Density-matrix conditions for an acyclic C₁₂H₁₄ non-Kekulé diradical in the Hubbard model

The molecule is C₁₂H₁₄, with the SMILES [CH2]C(=C)C(=CC(=C)C=C)C([CH2])=C. Its 12 carbons, numbered in that order, have one π orbital each, and the 11 bonds are 1–2–3, 4–5–6–7, 8–9, 10–11, 2–4, 4–10, 6–8 and 10–12. The Hamiltonian is H = −t Σ hᵢⱼ + U Σ nᵢ↑nᵢ↓, where hᵢⱼ = Σσ (c†ᵢσ cⱼσ + h.c.) hops along a bond. Here t = 1 and U = 1.5, so energies are in units of t.

We bound E₀, the lowest energy of this finite lattice model with 12 π electrons and any spin, by minimizing ⟨H⟩ under conditions that every two-electron density matrix obeys. The dual solutions are verified in interval arithmetic.

Bounds are rounded outwards (lower ones down, upper ones up, after a tiny safety margin that can shift even round values). Gaps, gains and their percentages come from the printed numbers.

The Hückel levels are ±2.224, ±1.777, ±1.414, ±0.845, ±0.423 and 0 (twice), so 12 free electrons leave an open shell, with two in the two orbitals at 0. The best determinant found, with Sᶻ = 1, gives E₀ ≤ −9.3659 and a Lanczos vector of spin 1 over 853,776 determinants gives E₀ ≤ −9.8192, a correlation energy of 0.4533.

Averaged over spin rotations and the eight permutations of the atoms that preserve H, the one- and two-electron density matrices have 1696 distinct entries, which fix ⟨H⟩ and are tied by ⟨Σnᵢ⟩ = 12 and ⟨c†c(Σnᵢ − 12)⟩ = 0. Condition D asks for ⟨A†A⟩ ≥ 0 for every combination A of products cc, which gives blocks of 78 singlet and 66 triplet pairs. Alone, it lets all 66 electron pairs take the ground state of two electrons with the one-body terms divided by 11. That energy is at least −0.3703 for a singlet and −0.3638 for a triplet, so E₀ ≥ 66×(−0.3703) = −24.4398. This puts 9.74 electrons in one orbital.

Q does the same for c†c†, and G for c†c less a constant, with 144 charge and 144 spin operators. T1 and T2 ask for ⟨A†A + AA†⟩ ≥ 0 with A made of ccc or of c†cc, in which three-electron terms cancel. Here their terms lie on at most two atoms or on one of the 14 connected triples. Symmetry splits the blocks further.

conditions | largest block | seconds | E₀ ≥ | gap/correlation energy
DQ | 41 | 3.4 | −11.093 | 281%
DG | 70 | 10 | −9.970 | 33%
DQG | 70 | 12 | −9.9408 | 27%
DQG + T1 | 78 | 14 | −9.9001 | 18%
DQG + T2 terms within a bond | 70 | 12 | −9.9408 | 27%
DQG + T2 terms on any two atoms | 194 | 18 | −9.8900 | 16%
DQG + T1 + T2 | 242 | 32 | −9.8688 | 11%

The optima found violate the missing conditions by these lowest eigenvalues, for A with a unit vector of coefficients over distinct products of spin orbitals.

optimum | Q (singlet, triplet) | G (charge, spin) | T1 (spin ½, 3/2) | T2 (spin ½, 3/2)
D | −4.8, −4.8 | −21, −49 | −3.8, −2.8 | −25, −24
DQ | imposed | −0.39, −0.35 | −0.068, −0.028 | −0.41, −0.31
DG | −0.039, −0.0035 | imposed | −0.035, −0.012 | −0.053, −0.014
DQG | imposed | imposed | −0.0068, −0.010 | −0.016, −0.012
DQG + T1 | imposed | imposed | imposed | −0.016, −0.0057

A most violated T2 operator at the DQG optimum has 9%, 91% and 0% of its weight on one, two and three atoms. Of the 0.0720 that T1 and T2 gain together, T1 alone brings 57% and T2 within bonds 0%. Taking one block out of DQG lowers its unrounded bound by 0.183 for G's spin block, 0.056 for G's charge block, 0.026 for D's singlets and 0.026 for Q's singlets, and by under 0.001 for D's triplets or Q's triplets. Some of the uncertified optimal moments compare with the symmetry-averaged trial state's as follows.

moment | DQ | DQG | all five | trial state
⟨n₁↑n₁↓⟩ | 0.062 | 0.112 | 0.118 | 0.123
⟨n₂↑n₂↓⟩ | 0.101 | 0.191 | 0.199 | 0.203
⟨n₄↑n₄↓⟩ | 0.094 | 0.183 | 0.192 | 0.198
⟨n₅↑n₅↓⟩ | 0.096 | 0.173 | 0.181 | 0.188
⟨n₆↑n₆↓⟩ | 0.095 | 0.188 | 0.198 | 0.201
⟨h₁₂⟩ | 1.239 | 1.227 | 1.229 | 1.242
⟨h₂₄⟩ | 0.678 | 0.772 | 0.779 | 0.746
⟨h₄₅⟩ | 1.483 | 1.410 | 1.423 | 1.459
⟨h₅₆⟩ | 0.808 | 0.902 | 0.900 | 0.874
⟨h₆₇⟩ | 1.540 | 1.471 | 1.484 | 1.513
⟨S₁·S₂⟩ | −0.573 | −0.251 | −0.237 | −0.235
⟨S₂·S₄⟩ | −0.157 | −0.093 | −0.085 | −0.072
⟨S₄·S₅⟩ | −0.700 | −0.283 | −0.286 | −0.293
⟨S₅·S₆⟩ | −0.222 | −0.124 | −0.113 | −0.101
natural occupation 5 | 1.933 | 1.854 | 1.846 | 1.879
natural occupation 6 | 1.000 | 1.000 | 1.000 | 1.000
natural occupation 7 | 1.000 | 1.000 | 1.000 | 1.000
natural occupation 8 | 0.067 | 0.146 | 0.154 | 0.121

As U varies, the first three rungs give these lower bounds.

U | best determinant | trial spin | E₀ ≤ | DQ | DG | DQG | last gap/correlation energy
−4 | −28.783 | 0 | −30.127 | −264.001 | −30.671 | −30.552 | 32%
1 | −10.658 | 1 | −10.876 | −11.645 | −10.954 | −10.939 | 29%
2 | −8.197 | 1 | −8.879 | −10.630 | −9.112 | −9.068 | 28%
4 | −5.070 | 1 | −6.127 | −9.277 | −6.623 | −6.555 | 40%
8 | −2.695 | 1 | −3.524 | −7.631 | −4.133 | −4.087 | 68%
16 | −1.368 | 1 | −1.838 | −5.820 | −2.304 | −2.289 | 96%